The transverse-field Ising model on a 7-site fragment of the face-centred cubic lattice, at Γ = 4

With Pauli matrices on 7 sites, H = C − Γ Σ Xᵢ and C = Σ J ZᵢZⱼ over 13 bonds:
J = 1 on 1–5, 2–3, 2–6, 3–5, 5–6
J = −1 on 1–3, 2–5, 3–4, 3–6, 3–7, 4–6, 4–7, 6–7
Bound the lowest energy E₀.

Bounds are rounded outwards (lower ones down, upper ones up), and the values g(b) are rounded down before they are summed. Errors come from the printed bounds.

C is least, −13, in 2 configurations, such as {2,5} down. So −13 − 7×4 = −41 ≤ E₀ ≤ −28, the energy with every X = 1. Give each site half of its bonds' energy, of size at most ½Σ|J|. Xᵢ anticommutes with that, so E₀ ≥ −√(4² + 1²) − 3×√(4² + 1.5²) − √(4² + 2²) − √(4² + 2.5²) − √(4² + 3²) ≥ −31.129.

No off-diagonal element is positive, so E₀ ≥ min Hψ/ψ over configurations, for any ψ > 0 (Barta). Take ψ = r^(C/2) with r = 0.873. If flipping site i raises C by 2bᵢ, then Hψ/ψ = Σ g(bᵢ) with g(b) = −b/2 − 4×0.873ᵇ, which is at least −4.771 at b = 6, −4.529 at 5, −4.324 at 4, −4.162 at 3, −4.049 at 2, −3.992 at 1, −4 at 0, −4.082 at −1, −4.249 at −2, −4.512 at −3, −4.887 at −4, −5.389 at −5, −6.036 at −6. The worst configuration at each value of C:
C | configurations | down spins of the worst | Hψ/ψ
−13 | 2 | {2,5} | g(6) + g(5) + g(4) + 3g(3) + g(2) ≥ −30.159
−9 | 2 | {1,2,5} | g(5) + g(4) + 3g(3) + g(2) + g(−2) ≥ −29.637
−7 | 6 | {2,4,5} | 2g(4) + 2g(3) + g(2) + g(1) + g(−3) ≥ −29.525
−5 | 6 | {2} | g(4) + 3g(3) + g(1) + g(0) + g(−4) ≥ −29.689
−3 | 14 | {2,5,6} | g(4) + 2g(2) + 3g(1) + g(−5) ≥ −29.787
−1 | 22 | {2,3,5} | g(3) + g(2) + 3g(1) + g(0) + g(−6) ≥ −30.223
1 | 34 | {1,2,5,6} | g(2) + 3g(1) + g(0) + g(−2) + g(−5) ≥ −29.663
3 | 32 | {2,3} | 3g(1) + g(−1) + 2g(−2) + g(−4) ≥ −29.443
5 | 10 | {2,3,5,6} | 2g(0) + 3g(−1) + g(−3) + g(−4) ≥ −29.645
So Barta's bound is E₀ ≥ −30.223.

The eigenvector certifies −29.13162 ≤ E₀ ≤ −29.13161. It has mean X ≈ 0.94, and weight ≈ 0.098 on the 2 minima of C. Optimized Barta and Rayleigh bounds, with sizes counted after symmetry, and errors from that upper end relative to the 1.13161 that it gains below −28:
  log ψ ∝ C (1 parameter): −30.200 (94%) and −29.114 (1.6%)
  a weight per bond (11 parameters): −29.785 (58%) and −29.115 (1.5%)
  + ZᵢZⱼ at distance 2 (16 parameters): −29.295 (14%) and −29.13082 (0.070%)
  + any function of each bᵢ (27 parameters): −29.1377 (0.54%) and −29.13161 (<0.01%)
Minimizing ⟨H⟩ subject only to ⟨O†O⟩ ≥ 0 needs no enumeration. It gives −29.194 (5.5%; 54 moments) with O spanned by 1 and single Paulis, −29.194 (5.5%; 121 moments) with bond ZZ too and −29.13163 (<0.01%; 584 moments, 0.5 s) with all bond strings.

The two simple lower bounds at other fields, each retuned:
Γ | anticommutation ≥ | r | Barta ≥ | E₀ ≤
0.25 | −13.14 | 0.53 | −13.22 | −13.06
1 | −14.92 | 0.681 | −14.88 | −14.05
3 | −24.98 | 0.837 | −24.12 | −22.73
10 | −71.34 | 0.9488 | −70.72 | −70.36